A wire with two sharp bends

A hard-walled strip of width 1 has mitred corners. Its centre line comes from infinity, turns 60° left at A, runs 3, turns 45° right at B, and goes on for ever. Bound the eigenvalues λₙ of −∇² below the continuum's edge π².

Bounds are rounded outwards (lower ones down, upper ones up). Gaps and binding energies come from the printed numbers.

Let the two leads start 1/4 beyond the first and last inner corners. Cut each lead off. A hard wall at the cut raises the levels. A Robin wall with the coefficient κ = √(t − ε), where t is that lead's threshold, can only lower any level that lies below the energy ε. With ε at the edge, finite elements (Lehmann–Goerisch from below, Ritz from above) bracket the count:

lead kept, in widths | Robin levels ≥ | hard levels ≤ | count | time
0 | 9.449, 9.981 | 10.44 | 0 to 1 | 0.4 s
1/2 | 9.552, 9.946 | 10.07 | 0 to 1 | 0.4 s
3/2 | 9.633, 9.913 | 9.800, 10.35 | 1 | 0.6 s

Putting ε at the level gives the lower bound below, and trial tails that decay at the rate κ give the upper one. Binding is the edge minus the upper bound.

n | κ | lower | upper | binding/edge | gap/binding
1 | 0.4225 | 9.69085 | 9.69098 | 1.81% | 0.073%

So exactly one level lies below the edge. By the same method, a lone bend has its lowest level in [9.8208, 9.8210] at 45° and [9.7195, 9.7199] at 60°. So by the upper bounds λ₁ binds 1.19 times as strongly as the sharpest bend alone. The table gives the trial probabilities (uncertified).

n | AB | both ends
1 | 48.3% | 51.7%